Two qubits with antisymmetric exchange, and one mode with bond coupling

With Pauli matrices X, Y, Z and an untruncated oscillator a, in units of a's quantum,
H = 0.5Z₁ + Z₂ + 0.25(X₁Z₂ − Z₁X₂) + a†a + 0.2(X₁Z₂ − Z₁X₂)(a + a†).
Bound the ground energy E from below, by sums of squares and by constraints on the ground state's moments.

Bounds are rounded outwards (lower ones down, upper ones up). Gaps and percentages come from the printed numbers.

H is real. A Ritz state with up to 6 quanta gives E ≤ −1.63923921, which is S ≈ 0.0494 below the uncoupled level at −1.5898. Dropping the square A†A with A = 0.2(X₁Z₂ − Z₁X₂) + a leaves −0.08 + 0.5Z₁ + Z₂ + 0.25(X₁Z₂ − Z₁X₂) + 0.08Y₁Y₂, so E ≥ −1.6809, a gap of 0.84 S.

Any other squares A†A may be dropped too, if what remains acts on the qubits alone. Letting A combine a, a† and qubit operators of the same symmetry gives −1.63945, closing 99% of that gap. Further terms in A, the best pair first, with the runners-up in brackets:
Y₁Y₂a and Y₁Y₂a†: −1.639251, 99.97% closed (in their place, the pair with Z₁a would reach about −1.639289 and that with Z₁X₂a −1.639292).

Allowing every A that is linear in the oscillator is the same as minimizing ⟨H⟩ over moments of degree 2 with all ⟨A†A⟩ ≥ 0, and gives −1.63923922. An eigenstate also has ⟨[H, O]⟩ = 0.
A ground state has ⟨O†[H, O]⟩ ≥ 0 as well, since O cannot lower its energy. One case limits the fourth moment:
O = a²: ⟨0.4(X₁Z₂a†²a − Z₁X₂a†²a) + 2a†²a²⟩ ≤ 0.

With O running over the products whose commutator fits the degree, and ⟨Oᵢ†[H, Oⱼ]⟩ a positive matrix, these constraints leave the bound at −1.63923922, a gap of 2.0e-7 S, both at degree 2 (51 moments, 30 ms) and at degree 4 (125 moments, 0.1 s). The solver's residuals are bounded with the ground state's ‖aᵏψ‖ ≤ 0.4ᵏ, which follows from taking those powers for O. Maximizing ⟨H⟩ under all the constraints gives E ≤ −1.6392392 with no trial state.

With ⟨H⟩ held below the Ritz bound, the squares and commutators of degree 4, with the limits on fourth moments, enclose these moments of the equal mixture of ground states:
moment | optimum with squares of degree 2 (uncertified) | proved
⟨Z₁⟩ | −0.850 | [−0.8504, −0.8503]
⟨Z₂⟩ | −0.948 | [−0.9485, −0.9484]
⟨X₁Z₂⟩ | −0.499 | [−0.4992, −0.4991]
⟨Z₁X₂⟩ | 0.289 | [0.2893, 0.2894]
⟨X₁Z₂a⟩ | −0.154 | [−0.1536, −0.1535]
⟨Z₁X₂a⟩ | 0.110 | [0.1097, 0.1098]
⟨a²⟩ | 0.053 | [0.0526, 0.0527]
⟨a†a⟩ | 0.037 | [0.0367, 0.0368]